Handy–Bessis bounds for the well 0.5x⁸ + 3x⁶ + x²

A particle on the whole line has H = p² + V, with V = 0.5x⁸ + 3x⁶ + x² and ħ = 2m = 1. Bound the lowest level, E₀.

Bounds, including derived ones, are rounded outwards (lower ones down, upper ones up). Widths come from the printed numbers.

The lowest state has no node, so μₜ = ∫xᵗψ dx are the moments of a positive measure. For a test function h, (H − E)h = R with
  R = −h″ + (0.5x⁸ + 3x⁶ + x² − E)h.
At E = E₀, ∫Rψ dx = 0. Taking h = xᵗ for even t gives
  0.5μₜ₊₈ + 3μₜ₊₆ + μₜ₊₂ − Eμₜ − t(t − 1)μₜ₋₂ = 0
With μ₀ = 1, in terms of E, μ₂, μ₄ and μ₆,
  μ₈ = 2E − 2μ₂ − 6μ₆
  μ₁₀ = 4 − 12E + 12μ₂ + 2Eμ₂ − 2μ₄ + 36μ₆
  μ₁₂ = −24 + 72E − 48μ₂ − 12Eμ₂ + 12μ₄ + 2Eμ₄ − 218μ₆
  μ₁₄ = 144 − 436E + 292μ₂ + 72Eμ₂ − 12μ₄ − 12Eμ₄ + 1320μ₆ + 2Eμ₆
  μ₁₆ = −872 + 2640E + 4E² − 1776μ₂ − 440Eμ₂ + 76μ₄ + 72Eμ₄ − 7880μ₆ − 24Eμ₆

Their Hankel matrix must be positive. For instance,
  μ₄μ₈ − μ₆² = 2Eμ₄ − 2μ₂μ₄ − 6μ₄μ₆ − μ₆² ≥ 0
  μ₆μ₁₀ − μ₈² = −4E² + 8Eμ₂ + 4μ₆ + 12Eμ₆ − 4μ₂² − 12μ₂μ₆ + 2Eμ₂μ₆ − 2μ₄μ₆ ≥ 0
Where that fails, some h has R > 0, which the integral above forbids at E₀. At E = 1.6,
  h = x⁴ − 4.3x² + 5.2
  h″ = 12x² − 8.6
  R = 0.5x¹² + 0.85x¹⁰ − 10.3x⁸ + 16.6x⁶ − 5.9x⁴ + 0.08x² + 0.28
R is positive, with minimum 0.14 at x ≈ ±0.554. As h > 0 too, the local energy E + R/h exceeds E, and E₀ > 1.6 (Barta).
At E = 2,
  h = x⁶ − 10x⁴ + 33x² − 33.1
  h″ = 30x⁴ − 120x² + 66
  R = 0.5x¹⁴ − 2x¹² − 13.5x¹⁰ + 83.45x⁸ − 111.3x⁶ + 23x⁴ + 20.9x² + 0.2
R is positive, with minimum 0.20 at x = 0. Here h changes sign at x ≈ ±1.36. Kept only where h < 0, so that hR < 0, the test function is a trial state of energy below E, so E₀ < 2.
At E = 1.84,
  h = x⁸ − 3x⁶ − 14x⁴ + 69x² − 76.4
  h″ = 56x⁶ − 90x⁴ − 168x² + 138
  R = 0.5x¹⁶ + 1.5x¹⁴ − 16x¹² − 6.5x¹⁰ + 163.96x⁸ − 293.68x⁶ + 184.76x⁴ − 35.36x² + 2.576
R is positive, with minimum 0.50 at x ≈ ±0.367. Here h changes sign at x ≈ ±1.53, so E₀ < 1.84.
The table has the best bounds found as more moments are used, each with an exactly checked h. Diagonalization guides the search for E. The interval's width is relative to the first excitation energy, E₁ − E₀ ≈ 4.70.

moments up to | largest parity block | E₀ | width | seconds
x⁸ | 3 | ≥ −0.1 | — | 0.02
x¹⁰ | 3 | ≥ −0.1 | — | 0.02
x¹² | 4 | ≥ 1.67 | — | 0.03
x¹⁴ | 4 | [1.67, 1.98] | 0.066 | 0.04
x¹⁶ | 5 | [1.67, 1.825] | 0.033 | 0.03
x²⁰ | 6 | [1.774, 1.825] | 0.011 | 0.04
x²⁴ | 7 | [1.7837, 1.7881] | 9.4×10⁻⁴ | 0.06
x²⁸ | 8 | [1.78602, 1.78651] | 1.0×10⁻⁴ | 0.07
x³² | 9 | [1.786300, 1.78640] | 2.1×10⁻⁵ | 0.09
x⁴⁰ | 11 | [1.7863112, 1.7863130] | 3.8×10⁻⁷ | 0.1

Any positive factor may multiply both the measure and the test function, which changes the recursion. With moments up to x¹⁴, and factors scaled to the diagonalized state's size:

factor | E₀ | width
exp(−0.5x²) | [1.72, 2.13] | 0.087
exp(−x²) | [1.60, 1.91] | 0.066
exp(−3x²) | [1.739, 2.4] | 0.14
exp(−0.4x⁴) | [1.38, 1.96] | 0.12
exp(−x⁴) | ≤ 2.23 | —
exp(−3x⁴) | ≤ 2.9 | —

None of these factors narrows the interval.

Perturbation theory about the oscillator 4x², whose lowest state is exp(−x²), multiplies that state by 1 + h₁ + h₂ + …, with
  h₁ = (−243x² − 930x⁴ − 496x⁶ − 48x⁸)/3072
  h₂ = (1110178440x² + 740807865x⁴ + 401377620x⁶ + 183033900x⁸ + 66910368x¹⁰ + 15767360x¹² + 1850880x¹⁴ + 80640x¹⁶)/660602880
Its partial sums, of the terms as rounded, compare with the best bounds on E₀ as follows.

order | energy term | sum | (sum − nearer bound)/(E₁ − E₀)
0 and 1 | 1105/512 ≈ 2.158 | 2.158 | 0.079
2 | ≈ −3.361 | −1.203 | −0.64
3 | ≈ 65.261 | 64.058 | 13

Let E* be the lowest level for odd states. With test functions x h,
  R = −h″ − 2x⁻¹h′ + (0.5x⁸ + 3x⁶ + x² − E)h
  0.5μₜ₊₈ + 3μₜ₊₆ + μₜ₊₂ − Eμₜ − t(t + 1)μₜ₋₂ = 0
  μ₈ = 2E − 2μ₂ − 6μ₆
  μ₁₀ = 12 − 12E + 12μ₂ + 2Eμ₂ − 2μ₄ + 36μ₆
  μ₁₂ = −72 + 72E − 32μ₂ − 12Eμ₂ + 12μ₄ + 2Eμ₄ − 218μ₆
At E = 6.1,
  h = x⁸ − 20x⁶ + 140x⁴ − 380x² + 364
  h′ = 8x⁷ − 120x⁵ + 560x³ − 760x
  h″ = 56x⁶ − 600x⁴ + 1680x² − 760
  R = 0.5x¹⁶ − 7x¹⁴ + 10x¹² + 231x¹⁰ − 984.1x⁸ + 1282x⁶ − 394x⁴ − 118x² + 59.6
R is positive, with minimum 7.5 at x ≈ ±0.675. Also h > 0, so E* > 6.1.
At E = 6.8,
  h = x⁶ − 7.6x⁴ + 19.9x² − 17.7
  h′ = 6x⁵ − 30.4x³ + 39.8x
  h″ = 30x⁴ − 91.2x² + 39.8
  R = 0.5x¹⁴ − 0.8x¹² − 12.85x¹⁰ + 51.85x⁸ − 67.5x⁶ + 29.58x⁴ − 1.02x² + 0.96
R is positive, with minimum 0.56 at x ≈ ±1.06. Here h changes sign at x ≈ ±1.50, so E* < 6.8.
Moments up to x⁴⁰ put E* in [6.4838085, 6.4838126], and E* − E₀ in [4.6974955, 4.6975014].